The Neumann gap of a polyomino of 25 squares

· A · · · · ·
· B C D E · ·
F G H I J K ·
L M N O P Q R
S T U V W · ·
X · · Y · · ·

With ∂ψ/∂n = 0 on the boundary of these 25 unit squares, the continuum −∇² has λ₁ = 0. Bound λ₂. Where does the comparison with a graph lose?

Bounds are rounded outwards (lower ones down, upper ones up). Widths come from the printed bounds.

Let m be the mean of ψ on a square. Over adjacent pairs, Σ(m − m′)² ≤ ∫|∇ψ|², and the variance within the squares is at most ∫|∇ψ|²/π². Adding the variances between and within them gives 1/λ₂ ≤ 1/a + 1/π², where a is the gap of the squares' graph Laplacian.

Dropping BG, DI, EJ, FL, GM, IO, JP, KQ, ST, TU, UV and VW leaves a tree. Join every pair of squares by its path. By Cauchy–Schwarz, 25/a is at most the largest total length of the paths through one link.

link | smaller side | sizes | each side's summed distances to it | total length
HN | ABCDEFGHIJK | 11, 14 | 20, 31 | 11×14 + 14×20 + 11×31 = 775
NO | OPQRVWY | 7, 18 | 11, 44 | 7×18 + 18×11 + 7×44 = 632
CH | ABCDE | 5, 20 | 6, 54 | 5×20 + 20×6 + 5×54 = 490
MN | LMSTX | 5, 20 | 7, 50 | 5×20 + 20×7 + 5×50 = 490
OP | PQRW | 4, 21 | 4, 65 | 4×21 + 21×4 + 4×65 = 428
LM | LSX | 3, 22 | 3, 71 | 3×22 + 22×3 + 3×71 = 345
HI | IJK | 3, 22 | 3, 59 | 3×22 + 22×3 + 3×59 = 309
LS | SX | 2, 23 | 1, 93 | 2×23 + 23×1 + 2×93 = 255
PQ | QR | 2, 23 | 1, 87 | 2×23 + 23×1 + 2×87 = 243
IJ | JK | 2, 23 | 1, 81 | 2×23 + 23×1 + 2×81 = 231
BC | AB | 2, 23 | 1, 77 | 2×23 + 23×1 + 2×77 = 223
CD | DE | 2, 23 | 1, 77 | 2×23 + 23×1 + 2×77 = 223
OV | VY | 2, 23 | 1, 70 | 2×23 + 23×1 + 2×70 = 209
GH | FG | 2, 23 | 1, 62 | 2×23 + 23×1 + 2×62 = 193
SX | X | 1, 24 | 0, 116 | 24 + 116 = 140
QR | R | 1, 24 | 0, 110 | 24 + 110 = 134
JK | K | 1, 24 | 0, 104 | 24 + 104 = 128
AB | A | 1, 24 | 0, 100 | 24 + 100 = 124
DE | E | 1, 24 | 0, 100 | 24 + 100 = 124
VY | Y | 1, 24 | 0, 93 | 24 + 93 = 117
PW | W | 1, 24 | 0, 89 | 24 + 89 = 113
FG | F | 1, 24 | 0, 85 | 24 + 85 = 109
MT | T | 1, 24 | 0, 76 | 24 + 76 = 100
NU | U | 1, 24 | 0, 61 | 24 + 61 = 85

So a ≥ 1/31 and λ₂ ≥ 0.0321. The full Laplacian has the diagonal (1, 3, 3, 3, 2, 2, 4, 4, 4, 4, 2, 3, 4, 4, 4, 4, 3, 1, 3, 3, 3, 4, 2, 1, 1). With 0.226 taken off it, the pivots are 0.774, 1.48, 2.10, 2.30, 1.34, 1.77, 2.26, 2.29, 2.34, 2.08, 1.29, 1.95, 1.88, 1.38, 0.145, −40.1, 3.42, 0.481, 2.25, 1.90, 2.12, 3.38, 1.16, 0.024, 0.036. Only P's is negative, so a > 0.226 and λ₂ ≥ 0.220. From above, try a bilinear ψ with these corner values:

  ·  −8  −8   ·   ·   ·   ·   ·
  ·  −8  −6   1   8  10   ·   ·
−13 −10  −5   1   8  13  17   ·
−14 −12  −6   1   8  15  19  23
−16 −14  −7   1   8  13  21  23
−19 −17  −8   2   7  10   ·   ·
−20 −21   ·   5   5   ·   ·   ·

Summed from A to Y, ∫|∇ψ|² = (16 + 84 + 256 + 294 + 96 + 52 + 196 + 256 + 294 + 226 + 120 + 48 + 268 + 340 + 294 + 226 + 232 + 64 + 78 + 412 + 490 + 220 + 124 + 48 + 64)/6 = 2399/3, ∫ψ² = (2032 + 1932 + 310 + 876 + 3468 + 5428 + 2548 + 310 + 876 + 4468 + 9276 + 7080 + 3556 + 442 + 876 + 4468 + 10516 + 16672 + 9840 + 4966 + 568 + 838 + 3310 + 13362 + 838)/36 = 27214/9 and ∫ψ = 2. Without its mean, ψ gives λ₂ ≤ 0.265. On triangles of diameter h, Crouzeix–Raviart elements with Liu's correction, and conforming linear ones, give these lower and upper bounds:

h | edges | lower | upper | width/upper | time
1 | 164 | 0.235 | 0.264 | 11% | 10 ms
1/2 | 628 | 0.243 | 0.254 | 4.3% | 30 ms
1/4 | 2456 | 0.2463 | 0.2504 | 1.6% | 60 ms
1/8 | 9712 | 0.2475 | 0.2491 | 0.64% | 0.6 s (also bounding λ₃ to λ₆)

Test each step on an accurate normalized trial state, of energy 0.2483 (uncertified). Its Σ(m − m′)² is 0.224, which is 90% of that energy. Its means carry 98.0% of the norm, and their Rayleigh quotient on the graph is 0.229, against a ≈ 0.226. The largest jumps in m are 0.14 at TU, 0.13 at UV, 0.13 at NO and 0.12 at HI.